Free energy of the spin-½ transverse-field Ising antiferromagnet on the honeycomb lattice with third neighbours at T = 3

The infinite honeycomb lattice with third neighbours has sites A and B in each cell (x,y). The bonds are A–B, A–B(−1,0), A–B(0,−1), A–B(−1,−1), A–B(−1,1), A–B(1,−1) and their translates, where a bare letter means cell 0. Each site has Pauli matrices X, Y, Z, and H is the sum of XᵢXⱼ over bonds and −2 Zᵢ over sites. Bound f = −T ln tr e^(−H/T) per site.

Bounds are rounded outwards (lower ones down, upper ones up). Gaps and their scale Δ come from the printed numbers, and Δ is rounded up.

Cover the lattice with copies of a tile of N sites. The product of their Gibbs states gives Nf ≤ −T ln tr e^(−H_tile/T) + ⟨cut bonds⟩ (Gibbs–Bogoliubov). For a lower bound, put bonds related by H's symmetries in one class, and divide each coupling in the tile by the share of its class that the tiles keep. H is then the mean of that tiling's symmetric images, and as f is concave in H, Nf is at least the scaled tile's free energy.

The tile 1 = A, 2 = B has these levels.
even number of ↓: on ↑↑, ↓↓, [−4, 1; 1, 4] gives −√17, √17
odd number of ↓: on ↑↓, ↓↑, [0, 1; 1, 0] gives −1, 1
The trace is e^(1.37437) + e^(1/3) + e^(−1/3) + e^(−1.3744) ≈ 6.3177, and the cut bonds average zero, so f ≤ −2.7650. It lacks a class of bond, and so gives no lower bound.

The tile 1 = B(−1,0), 2 = A, 3 = B(−1,1), 4 = A(0,1), repeated by (1,0) and (0,2), has these levels.
even number of ↓: the characteristic polynomial has the factor E⁴ − 80E² + 512, and the levels are −8.543, −2.649, 0 (×4), 2.649, 8.543
odd number of ↓: −2 − 2√5, −4 (×2), 2 − 2√5, −2 + 2√5, 4 (×2), 2 + 2√5
With them unrounded, the trace is e^(2.85) + e^(2.16) + 2e^(4/3) + e^(0.88) + e^(0.82) + … ≈ 43.735, so f ≤ −2.8336. Scaling 1–2, 2–3, 1–4, 3–4 by 3 makes the trace e^(4.51) + e^(4.40) + e^(1.67) + 2e^(4/3) + e^(0.40) + … ≈ 192.19, so f ≥ −3.9439.

These are the bounds from the most compact tiles found, with times that leave out that search.
N | bonds kept | f ≥ | f ≤ | time
2 | 1 of 6 | – | −2.7650 | <0.01 s
4 | 4 of 12 | −3.9439 | −2.8336 | 0.01 s
6 | 9 of 18 | −3.7884 | −2.9234 | 0.02 s
10 | 17 of 30 | −3.6865 | −2.9585 | 0.5 s

Now order the sites by y, then x, then letter. Give each a shield, a few earlier sites, and let h be its bonds to earlier sites plus its field. By strong subadditivity, f is at least the mean over sites of ⟨h⟩ − T[S(site and shield) − S(shield)]. Each term alone is at least −T ln λmax(R), where R is e^(−h/T) traced over the site.
A has the earlier neighbours B(−1,0), B(1,−1), B(0,−1), B(−1,−1), and R has eigenvalues 2.461 (×6), 2.957 (×8), 4.665 (×2).
B has the earlier neighbours A, A(1,−1), and R has eigenvalues 2.461 (×2), 2.957 (×2). Its shield then grows by B(−1,0), B(2,−1).
So −(3/2) ln(4.665 × 2.957) gives f ≥ −3.94. The Markov entropy decomposition instead minimizes that mean over density matrices that agree wherever their images under H's symmetries overlap, with shields grown to k sites. Its gap to the best tiling's f ≤ −2.9585 is given relative to Δ = 1.45, the most that the best lower bound lets f lie below −T ln 2.
k | unknown averages | f ≥ | gap/Δ | time
2 | 216 | −3.7120 | 52% | 0.4 s
3 | 254 | −3.5295 | 39% | 0.3 s
4 | 447 | −3.5260 | 39% | 0.8 s

These are some uncertified averages in the density matrices that attain those bounds, with a dash where none of them holds the sites.
average | k = 2 | k = 3 | k = 4
⟨XX⟩ on A, B | −0.666 | −0.648 | −0.650
⟨XX⟩ on A, B(−1,−1) | −0.666 | −0.688 | −0.691
⟨Z⟩ on A | 0.336 | 0.367 | 0.362
⟨XX⟩ on B(−1,0), B(1,−1) | 0.887 | 0.737 | 0.689
⟨XX⟩ on B(−1,0), B(0,−1) | 0.888 | 0.680 | 0.683
⟨XX⟩ on B(1,−1), B(−1,−1) | 0.886 | 0.843 | 0.873
⟨XX⟩ on A(1,−1), B(−1,0) | – | −0.858 | −0.853

With translations as the only lattice symmetry, k = 3 gives −3.6353. For comparison, the high-temperature series −T ln 2 − (7/2)T⁻¹ + (13/12)T⁻³ is no bound. It is set beside the bounds on f here.
T | k = 3 ≥ | tiles ≤ | series
12 | −8.666 | −8.554 | −8.609
6 | −4.886 | −4.624 | −4.737
3 | −3.530 | −2.958 | −3.206
3/2 | −3.341 | −2.472 | −3.052
3/4 | −3.338 | −2.383 | −2.619